Error bounds on the spin population of Ga in quartet GaGe

GaGe has a bond of 2.50 Å, with z pointing from Ga to Ge. Ĥ is the Coulomb Hamiltonian of 7 electrons (56 more are frozen) in 8 orbitals: 13σ² 14σ² 15σ¹ 7π² of Hartree–Fock (ROHF) in cc-pVTZ, and the 3 virtual combinations closest to the STO-3G space. Its rounded integrals define a finite-basis problem, not the continuum one. Energies are in mEh, with totals counted from E(ROHF) = −3998.674 Eh. The spin-averaged Fock levels are 13σ −596 (70% on Ge), 14σ −407 (72% on Ga), 15σ −133 (58% on Ge), 7π −115 (82% on Ge), 8π 137 (82% on Ga) and 16σ 330 (56% on Ga). Percentages are uncertified weights of orbitals on atoms and, below, of vectors in excitations i → a of the ROHF determinant (only the largest are listed).

ψ is the lowest of 352 ⁴A₂ states (in C₂v), and A is the spin population of Ga, n↑ − n↓ on that atom for the largest S_z. Operators are projected on these states. Atomic orbitals are the valence STO-3G functions, projected on the active orbitals and Löwdin-orthogonalized. Enclose ⟨A⟩ in ψ from the means E, a and standard deviations σ, Δ of Ĥ, A in trial states φ: configuration interaction truncated by excitation rank. A sharp floor under the second level may be used. Bounds are rounded outwards. Widths are taken from the printed bounds; other table entries, intermediate steps and diagnostics use unrounded values.

As an exception, ratios quoted in the text come from the printed numbers. Bounds on sin θ and the margin after ± are rounded up, and the worst-case cos θ down.

The one-electron matrix of n↑ has the rounded eigenvalues 0 (×4), 1 (×4). Filling the unrounded ones from either end with 5 up spins and 2 down spins gives A₋ = −1 ≤ A ≤ A₊ = 4. Shell by shell, ROHF gives 0.4204 (15σ) + 2×0.1824 (7π) ≈ 0.785. The determinant's Δ² = 0.789² is 48% 7π → 8π, 29% 15σ → 16σ and 13% 13σ → 16σ, and its σ² = 171² is 23% 14σ² → 8π², 12% 13σ 14σ → 7π 8π and 11% 14σ → 16σ. The second ⁴A₂ level (57% 14σ → 15σ), rounded down, is β = 82. A verified Cholesky factorization of Ĥ − β plus a rank-one term proves that only ψ lies below it (this step needs the whole matrix, and is not timed below).

Write ψ = φ cos θ + χ sin θ, with χ ⊥ φ. Any admixture of levels above β adds to the spread of φ's energy, so (Temple, Eckart) tan θ ≤ σ/(β − E), which for CISD is 45.64/(82 + 41.2): at worst, sin θ = 0.3474 and cos θ = 0.9377. If B ⪰ 0 has mean b in φ, Cauchy–Schwarz gives ⟨B⟩ ≥ ⟨ψ|B|φ⟩²/b ≥ (b cos θ − Δ sin θ)²/b for a positive bracket (Weinhold). Here a = 0.882 and Δ = 0.8287. For B = A + 1 the bracket is 1.882×0.9377 − 0.8287×0.3474 = 1.477, so ⟨A⟩ ≥ −1 + 1.477²/1.882 ≈ 0.15. For B = 4 − A the bracket is 3.118×0.9377 − 0.8287×0.3474 = 2.636, so ⟨A⟩ ≤ 4 − 2.636²/3.118 ≈ 1.78. Without Δ, the bound a ± (A₊ − A₋) sin θ = 0.882 ± 1.74 is 2.1 times as wide.

The same steps for each trial state, with the milliseconds taken to find it, give:
φ | dimension | ms | E | σ | a | Δ | sin θ ≤ | lower | upper
ROHF | 1 | <0.1 | 0.0 | 171 | 0.785 | 0.789 | 0.903 | A₋ | 3.86
CIS | 14 | 0.2 | −6.5 | 157 | 0.797 | 0.808 | 0.872 | −0.99 | 3.77
CISD | 83 | 0.3 | −41.2 | 45.6 | 0.882 | 0.829 | 0.348 | 0.15 | 1.78
CISDT | 220 | 1 | −42.7 | 25.4 | 0.897 | 0.832 | 0.200 | 0.51 | 1.34
CISDTQ | 330 | 3 | −43.1 | 2.69 | 0.899 | 0.832 | 0.0215 | 0.862 | 0.937

The ROHF value, 0.7851, is first excluded by CISDTQ, and that proves that correlation in this space raises ⟨A⟩ by 0.076 to 0.152. ⟨A⟩ is positive, as CISD is the first to prove. The width at CISDTQ is 66% of 0.114, the distance from ROHF's 0.785 to the uncertified true 0.899.

Diagonalization (uncertified) gives E₀ = −43.15 and ⟨A⟩ = 0.8992, and locates the slack. For some of the trial states, the table compares the bound on sin θ that an exact E₀ would allow with the true value, and then shows what the error χ is made of and how much it changes ⟨A⟩:
φ | E − E₀ | Eckart's √((E − E₀)/(β − E₀)) | true sin θ | χ | unsigned cosine of χ and (A − a)φ | linear term, sin 2θ ⟨χ, Aφ⟩ | ⟨A⟩ − a
CISD | 1.9 | 0.13 | 0.048 | 66% triples | 0.20 | 0.016 | 0.017
CISDT | 0.48 | 0.063 | 0.020 | 94% quadruples | 0.058 | 0.0019 | 0.0021
CISDTQ | 0.0040 | 0.0057 | 0.0015 | 98% 5-fold excitations | 0.023 | −5.6×10⁻⁵ | −5.5×10⁻⁵

At CISDT, the bound on sin θ is 10 times the truth: it allows for an error only 125 above E₀, while the root-mean-square excitation is 1270. For CISDT, (A − a)φ is 90% singles and χ mainly quadruples, and taking the two as parallel overstates the linear term 17-fold.

With CISDTQ's sin θ ≤ 0.0215, other observables are bounded too:
observable | range | ROHF | a | Δ | lower | upper
dipole moment μ_z, Σqz over all charges q, about the centre of nuclear charge (in D) | [−29.6, 42.4] | −1.73 | −1.52 | 8.46 | −1.90 | −1.14
valence population of Ge, the number of electrons in its atomic orbitals | [1, 6] | 4.177 | 4.111 | 0.718 | 4.079 | 4.144

Varying Ga–Ge, with new orbitals, CISDTQ gives:
Ga–Ge | β − E | σ | sin θ ≤ | range | a | Δ | lower | upper
2.20 Å | 121 | 2.40 | 0.0199 | [−1, 4] | 1.119 | 0.936 | 1.080 | 1.157
2.50 Å | 125 | 2.69 | 0.0215 | [−1, 4] | 0.899 | 0.832 | 0.862 | 0.937
2.90 Å | 121 | 3.07 | 0.0255 | [−1, 4] | 0.727 | 0.698 | 0.690 | 0.765
3.40 Å | 99 | 3.09 | 0.0314 | [−1, 4] | 0.662 | 0.575 | 0.624 | 0.702
4.00 Å | 82 | 1.87 | 0.0229 | [−1, 4] | 0.797 | 0.430 | 0.776 | 0.819

So ⟨A⟩ falls at each step up to 2.90 Å.